²⁷Na in Elliott's model with Majorana exchange, spin–orbit coupling and pairing: Casimir bounds

²⁷Na is modelled as three protons and eight neutrons in the sd shell, a finite basis of six oscillator orbitals, outside ¹⁶O. In MeV,
H = −0.02 Q·Q − 0.5 M − 2 Σl·s − 0.4 P,
where Q = Σ √(16π/5) r²Y₂ is Elliott's quadrupole operator within the shell (oscillator length 1), M sums the exchange of positions over all pairs, Σl·s is the spin–orbit coupling, and P is isovector pairing, which has the eigenvalue 6 on one fully coherent L = S = 0 pair. Bound the ground-state energy E.

Bounds are rounded outwards (lower ones down, upper ones up). Gaps come from the printed numbers.

E is at least the sum of the terms' separate minima, which group theory bounds. Q·Q = 4C − 3L(L + 1) ≤ 4C, with the SU(3) Casimir C = λ² + μ² + λμ + 3λ + 3μ. The orbital symmetry is a Young diagram of 11 boxes, with at most four columns (for the four spin–isospin states), the first two holding at least 8. Its greatest C comes from giving its rows to orbitals (n_z, n_x, n_y) in an extreme order, with λ = Σ(n_z − n_x) and μ = Σ(n_x − n_y). For [4 3 2 2],
4·(2,0,0) + 3·(1,1,0) + 2·(1,0,1) + 2·(0,2,0) = (13, 7, 2), so (λ, μ) = (6, 5) and C = 124.
M is fixed by the diagram, as pairs in a row minus pairs in a column: 11 − 13 = −2.
The best eight of the twelve diagrams are:
diagram | quanta | (λ, μ) | C | M | −0.08 C − 0.5 M
[4 3 2 2] | (13, 7, 2) | (6, 5) | 124 | −2 | −8.92
[4 3 2 1 1] | 4·(2,0,0) + 3·(1,1,0) + 2·(1,0,1) + (0,2,0) + (0,1,1) = (13, 6, 3) | (7, 3) | 109 | −4 | −6.72
[3 3 3 2] | 3·(2,0,0) + 3·(1,1,0) + 3·(0,2,0) + 2·(1,0,1) = (11, 9, 2) | (2, 7) | 94 | −5 | −5.02
[4 2 2 2 1] | 4·(2,0,0) + 2·(1,1,0) + 2·(1,0,1) + 2·(0,2,0) + (0,1,1) = (12, 7, 3) | (5, 4) | 88 | −7 | −3.54
[3 3 3 1 1] | 3·(2,0,0) + 3·(1,1,0) + 3·(0,2,0) + (1,0,1) + (0,1,1) = (10, 10, 2) | (0, 8) | 88 | −7 | −3.54
[4 3 1 1 1 1] | 4·(2,0,0) + 3·(1,1,0) + (1,0,1) + (0,2,0) + (0,1,1) + (0,0,2) = (12, 6, 4) | (6, 2) | 76 | −8 | −2.08
[3 3 2 2 1] | 3·(2,0,0) + 3·(1,1,0) + 2·(1,0,1) + 2·(0,2,0) + (0,1,1) = (11, 8, 3) | (3, 5) | 73 | −9 | −1.34
[4 2 2 1 1 1] | 4·(2,0,0) + 2·(1,1,0) + 2·(1,0,1) + (0,2,0) + (0,1,1) + (0,0,2) = (12, 5, 5) | (7, 0) | 70 | −10 | −0.6

Next, l·s is 1 in d5/2, 0 in s1/2 and −3/2 in d3/2. Filling in that order with protons and with neutrons, Σl·s ≤ [3·1] + [6·1 + 2·0] = 9. The SO(5) quasi-spin Casimir gives P = (11 − v)(19 − v)/8 + [t(t + 1) − T(T + 1)]/2, when v nucleons of isospin t are unpaired. For T ≥ 5/2, its greatest values are 37/2 at (v, t, T) = (1, 1/2, 5/2), 15 at (1, 1/2, 7/2), 27/2 at (3, 3/2, 5/2), 12 at (3, 1/2, 5/2) and 21/2 at (1, 1/2, 9/2). Together, E ≥ −8.92 − 2·9 − 0.4·(37/2) = −34.32 MeV.

The density-matrix conditions DQG (⟨O†O⟩ ≥ 0 for O quadratic in the nucleon operators) and T1, T2 (⟨O†O + OO†⟩ ≥ 0 for cubic O), averaged over isospin with ⟨T²⟩ ≥ 35/4, treat the terms together. The caps Q·Q ≤ 496, M ≤ −2, Σl·s ≤ 9 and P ≤ 37/2 can be added to them. Gaps to the best upper bound are shares of the quadrupole energy's cap, 9.92 MeV, and the relaxations' means are uncertified.
method | bound | gap | ⟨Q·Q⟩ | ⟨M⟩ | ⟨Σl·s⟩ | ⟨P⟩ | time
separate minima | ≥ −34.32 | 125% | – | – | – | – | –
DQG | ≥ −29.38 | 75% | 726.64 | 1.13 | 3.13 | 20.02 | 70 ms
DQG, caps | ≥ −28.09 | 62% | 496.00 | −2.00 | 6.13 | 17.24 | 70 ms
DQG, T1, T2 | ≥ −25.51 | 36% | 360.11 | −2.29 | 6.77 | 14.77 | 0.8 s
DQG, T1, T2, caps | ≥ −25.51 | 36% | 360.11 | −2.29 | 6.77 | 14.77 | 0.9 s
Hartree–Fock | ≤ −19.65 | – | 196.81 | −6.16 | 8.11 | 6.48 | 0.2 s
diagonalization | ≤ −21.92 | – | 234.88 | −4.77 | 7.48 | 11.62 | 1 s

The DQG optimum exceeds Q·Q's cap by 230.64, M's cap by 3.13 and P's cap by 1.52. Adding one cap alone raises its bound to −28.77 for Q·Q, −28.12 for M and −29.14 for P, and the other changes nothing to these digits. With T1 and T2, the caps add nothing to these digits. In the best trial state, the terms fall short of their caps by 0.02·(496 − 234.88) ≈ 5.22 MeV (Q·Q), 0.5·(−2 − (−4.77)) ≈ 1.39 MeV (M), 2·(9 − 7.48) ≈ 3.04 MeV (Σl·s) and 0.4·(18.5 − 11.62) ≈ 2.75 MeV (P). In all, −25.51 ≤ E ≤ −21.92 MeV, with the lower bound from the row for DQG, T1 and T2, whose own certificate isn't printed.